Bounds on the addition energy of a ring of 10 sites in the Hubbard model

The 10 sites have one orbital each, and the 10 bonds are 1–2–…–10 and 1–10. The Hamiltonian is H = −t Σ hᵢⱼ + U Σ nᵢ↑nᵢ↓, where hᵢⱼ = Σσ (c†ᵢσ cⱼσ + h.c.) hops along a bond. Here t = 1 and U = 6, so energies are in units of t.

E(N) is the lowest energy of this finite lattice model with N electrons and any spin. We bound Δ = E(9) + E(7) − 2E(8).

Bounds are rounded outwards (lower ones down, upper ones up). Differences and percentages come from the printed numbers.

The one-electron levels are ±2, ±1.618 (twice) and ±0.618 (twice), so eight free electrons leave an open shell, with two in the two orbitals at −0.618.

energy | N = 7 | N = 8 | N = 9 | second difference
free electrons | −11.090 | −11.708 | −12.326 | 0.000
least interaction energy | 0 | 0 | 0 | 0
best determinant found (upper bounds) | −5.686 | −4.957 | −4.068 | 0.160
Lanczos vector (upper bounds) | −7.332 | −6.684 | −5.585 | 0.451

The Lanczos vectors have spins 1/2, 1 and 1/2. To prove Δ > 0, lower bounds on E(7) and E(9) must add up to more than 2×(−6.684) = −13.368. For each N we minimize ⟨H⟩ over moments for which ⟨A†B⟩ is a positive semidefinite matrix and ⟨A†(Σnᵢ − N)⟩ = 0, averaging over the 20 permutations of the sites that preserve H, and verify the dual solution in interval arithmetic. For N = 7 and 9 every multiplet has a member with total Sᶻ = ½, so that is fixed too. Rung 0 draws A and B from 1, cᵢσ, nᵢ, nᵢ↑nᵢ↓, cᵢ↑cᵢ↓ and the spins Sᵢ, and each later rung adds a family, all together with adjoints, spin-rotated images and i ↔ j.

rung | added | most moments | seconds | E(7) ≥ | E(8) ≥ | E(9) ≥ | Δ ≥ | Δ ≤
0 | – | 53 | 0.2 | −11.091 | −11.709 | −12.327 | −10.050 | 10.501
1 | nᵢ↓cᵢ↑ on the 10 sites | 73 | 0.2 | −8.978 | −8.453 | −7.108 | −2.718 | 3.989
2 | Sᶻᵢcⱼ↑ + S⁻ᵢcⱼ↓ on the 10 bonds | 134 | 0.5 | −8.002 | −7.486 | −6.452 | −1.086 | 2.055
3 | Sᶻᵢcₖ↑ + S⁻ᵢcₖ↓ on the 10 pairs i, k two bonds apart | 231 | 1.1 | −7.931 | −7.392 | −6.282 | −0.845 | 1.867
4 | c†ᵢσ cⱼσ′ and cᵢσ cⱼσ′ on the 10 bonds | 321 | 1.7 | −7.916 | −7.377 | −6.275 | −0.823 | 1.837
5 | Sᵢ×Sⱼ on the 10 bonds | 350 | 1.6 | −7.910 | −7.371 | −6.267 | −0.809 | 1.825
6 | S⁺ᵢcⱼ↓ on the 10 bonds | 475 | 3.3 | −7.898 | −7.371 | −6.252 | −0.782 | 1.825
7 | nᵢcⱼ↑ on the 10 bonds | 614 | 6.8 | −7.837 | −7.284 | −6.161 | −0.630 | 1.651
8 | the spin-½ parts of c†cc, one factor per site, on the 10 connected triples | 1187 | 32 | −7.697 | −7.119 | −6.024 | −0.353 | 1.321

No rung decides the sign of Δ, which the trial states put at 0.451. The last brackets on the three energies are 0.365, 0.435 and 0.439 wide, which makes that on Δ 1.674 wide, or 371% of the trial states' |Δ|.

Rung 8 gives these bounds when it is told less about the sector.

rung 8 with | E(7) ≥ | E(8) ≥ | E(9) ≥ | Δ ≥ | Δ ≤
no condition on Sᶻ | −7.746 | −7.119 | −6.103 | −0.481 | 1.321
only ⟨Σnᵢ⟩ = N | −7.746 | −7.119 | −6.103 | −0.481 | 1.321

These are some of the last rung's uncertified moments, with the symmetry-averaged trial states' in brackets.

moment | N = 7 | N = 8 | N = 9
⟨n₁⟩ | 0.700 (0.700) | 0.800 (0.800) | 0.900 (0.900)
Σ⟨nᵢ↑nᵢ↓⟩ | 0.235 (0.274) | 0.344 (0.376) | 0.465 (0.488)

Around other electron numbers, rung 8 gives:

N | E(N) ≥ | E(N) ≤ | Δ ≥ | trial Δ | Δ ≤
4 | −6.637 | −6.487 | – | – | –
5 | −7.439 | −7.246 | −0.080 | 0.238 | 0.624
6 | −7.935 | −7.767 | 0.398 | 0.956 | 1.292
7 | −7.697 | −7.332 | −0.390 | 0.213 | 0.943
8 | −7.119 | −6.684 | −0.353 | 0.451 | 1.321
9 | −6.024 | −5.585 | −0.420 | 0.232 | 1.110
10 | −4.471 | −4.254 | 2.460 | 3.338 | 3.772
11 | −0.024 | 0.415 | −0.420 | 0.232 | 1.110
12 | 4.881 | 5.316 | – | – | –